How much do the electrons of Kr⁸⁺ repel?

Kr⁸⁺ (nickel-like krypton) has 28 electrons and a fixed nucleus, with H = Σᵢ(−½∇ᵢ² − 36/rᵢ) + W (continuum, nonrelativistic, atomic units), where W sums 1/rᵢⱼ over 378 pairs. Bound ⟨W⟩ and ⟨Σ1/rᵢ⟩ in an exact ground state, of energy E.

Bounds are rounded outwards (lower ones down, upper ones up). The gap and percentages come from the printed numbers.

The Hartree–Fock determinant [Ar] 3d¹⁰ ¹S gives E ≤ −2734.0. So for any number t, a lower bound L on H + tW gives, in the ground state, t⟨W⟩ ≥ L − E ≥ L + 2734.0. Smearing the 28 electrons to Gaussians of width s lowers their repulsion, and their difference from a screening charge (charges q shaped like exp(−r²/a²)) has a positive Coulomb energy. Dropping that square gives Onsager's inequality W ≥ Σᵢu(rᵢ) − D, with u(r) = maxₛ[Σq erf(r/√(a² + s²))/r − 1/(√(2π)s)] and D = ΣΣqq′/√(π(a² + a′²)). That leaves independent electrons, whose lowest levels we add up. At t = 0, (q, a) = (1.7, 0.042), (5.7, 0.12), (9.8, 0.33), (10.7, 0.56) gives D ≤ 993.90 (the unrounded sum of self-energies near 27.5, 108, 116, 81.6 and cross terms near 86.0, 56.5, 36.5, 180, 120, 182). At a few radii, with one term for each Gaussian and the smeared electron's self-energy last, adding the terms as rounded:

r | best s | u(r) | screened charge 36 − ru
0.02 | 0.029 | 36 + 52 + 33 + 22 − 14 = 129 | 33.4
0.05 | 0.037 | 27.0 + 48.6 + 33.1 + 21.5 − 10.8 = 119.4 | 30.0
0.1 | 0.053 | 16.4 + 41.0 + 32.1 + 21.2 − 7.5 = 103.2 | 25.7
0.2 | 0.087 | 8.5 + 26.9 + 29.0 + 20.5 − 4.6 = 80.3 | 19.9
0.5 | 0.18 | 3.40 + 11.39 + 18.42 + 16.49 − 2.22 = 47.48 | 12.3
1 | 0.39 | 1.70 + 5.70 + 9.74 + 10.29 − 1.02 = 26.41 | 9.6

Lower bounds on the filled levels of −½∇² − 36/r + u are 1s² −526.34, 2s² −74.78, 2p⁶ −68.89, 3s² −15.79, 3p⁶ −13.58, 3d¹⁰ −9.46, so E ≥ −1823.24 − 993.90 ≥ −2817.2. That gap, 83.2 or 3.0% of the upper bound's size, gets divided by t, so t can't be small, while a large t distorts the atom.

The ground state's kinetic energy is |E| (virial theorem), so rescaling it gives the sharper 2|E| − t⟨W⟩ ≤ 2√(|E||L|). As |E| − √(|E||L|) grows with |E| here, 2734.0 may stand for |E|. The table shows both versions.

t | L | ⟨W⟩, plain | ⟨W⟩, rescaled
−1 | −3888.0 | ≤ 1154 | ≤ 1053
−0.95 | −3826.0 | ≤ 1150 | ≤ 1054
−0.7 | −3527.8 | ≤ 1134 | ≤ 1062
−0.5 | −3305.6 | ≤ 1144 | ≤ 1089
−0.3 | −3098.4 | ≤ 1215 | ≤ 1177
−0.15 | −2953.2 | ≤ 1462 | ≤ 1434
0.1 | −2731.7 | ≥ 23 | ≥ 23
0.2 | −2651.0 | ≥ 415 | ≥ 418
0.3 | −2575.1 | ≥ 529 | ≥ 537
0.5 | −2444.9 | ≥ 578 | ≥ 594
0.7 | −2341.5 | ≥ 560 | ≥ 582
1 | −2219.3 | ≥ 514 | ≥ 541

At t = −1, the repulsion is gone, and L = −36²(2/2 + 8/8 + 18/18). Hence ⟨W⟩ ≤ 2(2734.0 − √(2734.0 × 3888.0))/(−1) ≤ 1053.

At t = 0.5, with u and D multiplied by 1.5, (q, a) = (1.9, 0.045), (6.4, 0.14), (9, 0.43), (7.5, 1) gives 1.5D ≤ 1001.47 (the unrounded sum of self-energies near 48.0, 175, 113, 33.7 and cross terms near 140, 66.9, 24.1, 216, 80.5, 105) and, per electron, the lower bounds 1s² −497.14, 2s² −57.33, 2p⁶ −49.86, 3s² −6.04, 3p⁶ −3.79, 4s² −0.07, 3d⁸ −0.04, so H + tW ≥ −1443.38 − 1001.47 ≥ −2444.9. Hence ⟨W⟩ ≥ 2(2734.0 − √(2734.0 × 2444.9))/0.5 ≥ 594.

So 594 ≤ ⟨W⟩ ≤ 1053, around the determinant's 928. The width is 49% of that value and 5.5 times the energy gap, and rescaling removed 17% of the plain interval. The virial theorem also gives 36⟨Σ1/rᵢ⟩ = ⟨W⟩ + 2|E|, so ⟨Σ1/rᵢ⟩ is between (594 + 5468.0)/36 ≥ 168 and (1053 + 5634.4)/36 ≤ 186. The determinant has 2 × 35.5 + 2 × 7.9 + 6 × 7.9 + 2 × 2.6 + 6 × 2.5 + 10 × 2.3 ≈ 177, subshell by subshell. The ratio of repulsion to nuclear attraction, ⟨W⟩/(⟨W⟩ + 2|E|), lies between 0.095 and 0.162.